Is there a gap in a chain that penalizes one entangled pair state?

Each site of an infinite chain has the states |0⟩, |1⟩, |2⟩, and H = Σhᵢ, where hᵢ acts on 2 consecutive sites as P₁ + P₂, with orthogonal projectors on
P₁: 3|00⟩ + 2|12⟩ − |21⟩
P₂: the span of |02⟩, |10⟩
Bound Δ, the infimum of the positive spectrum over all finite defects and domain walls between zero-energy states.

All bounds are rounded outwards (lower ones down, upper ones up). The percentage width comes from the printed bounds, as does the percentage after “at least”, which is rounded down.

The moves conserve the count N(1) − N(2). Up to period 3, the repeating patterns on which no term acts are 1 and 2.

Upper bounds. H maps a finite defect in such patterns only to other shapes and positions of it, and any positive level among these is at least Δ (z is the Bloch phase per step, tried at ±1). A search of hundreds of defects for low levels gave these examples:
- …111 0 111… cannot move. On it H = 1.
- …111 2 111… and …111 00 111… form a closed class, which travels in steps of 1. On it 14H = [[5−2z−2z⁻¹,6−3z⁻¹], [6−3z,23]]. At z = 1 the lowest level is (12 − √130)/14 ≤ 0.04274.

On 3 sites, h₁+h₂ splits the strings on which it acts into connected classes:
000 012 021 120 210: [[18,6,−3,6,−3], [6,4,−2,0,0], [−3,−2,15,0,0], [6,0,0,4,−2], [−3,0,0,−2,15]]/14, characteristic polynomial x(14x² − 19x + 4)(14x² − 37x + 22), eigenvalues 0, (19 − √137)/28, (37 − √137)/28, (19 + √137)/28, (37 + √137)/28
001 100 112 121 211 (and 1 more with this spectrum): [[9,0,0,6,−3], [0,23,6,−3,0], [0,6,4,−2,0], [6,−3,−2,5,−2], [−3,0,0,−2,1]]/14, characteristic polynomial x²(x − 1)(98x² − 196x + 33), eigenvalues 0 (×2), (14 − √130)/14, 1, (14 + √130)/14
010 (and 5 more with this spectrum): 1
102: 2

Lower bounds. Let εₘ be the least nonzero level of m consecutive terms with open ends. Terms more than 1 apart commute, so their products are ≥ 0, and ‖h‖ ≤ 1. Squaring the block and adding its translates, as Knabe did, then gives Δ ≥ (mεₘ − 1)/(m − 1), which no length below makes positive. More flexibly, a semidefinite program makes Σᵢⱼhᵢhⱼ/(m − |i − j|) − γΣhᵢ/m + Y⊗1 − 1⊗Y ≥ 0 on the block, where Y acts on the excited states of m − 1 terms, within each class of strings that they connect. Over all translates Y cancels and only distant products are missing, so H² ≥ γH and Δ ≥ γ.
m | largest matrix | εₘ ≥ | in the class of | unknowns in Y | γ | seconds
2 | 5 | 0.1855 | 001 | 3 | fails (≈ −0.51) | 0.03
3 | 15 | 0.1170 | 0011 | 29 | fails (≈ −0.052) | 0.04
4 | 29 | 0.0874 | 00111 | 224 | 0.0285 | 0.3
5 | 87 | 0.0724 | 001111 | 1628 | 0.0396 | 3
6 | 181 | 0.0638 | 0011111 | – | not run | 0.3

What mattered at m = 5. Each version of that inequality is limited by a worst block state (uncertified), whose products at distance 0, 1, … add up to about the best γ, in units of its energy. With Y = 0 it has 7, 25, 36, 25, 7% of its energy on successive terms (averaged over degenerate states), whereas Y forces equal shares.
version | % of its energy in the leading parts of h | products by distance | γ
Y = 0 | P₁: 57, P₂: 43 | 1.000, −1.159, ≈0, ≈0, ≈0 | none
no products beyond distance 1 | P₁: 63, P₂: 37 | 1.000, −1.192 | none
full | P₁: 72, P₂: 28 | 1.0000, −1.0663, 0.1017, 0.0034, 0.0010 | 0.0396

So 0.0396 ≤ Δ ≤ 0.04274, a width of 7.3% of the upper bound. The level ε₆ exceeds Δ by at least 49%.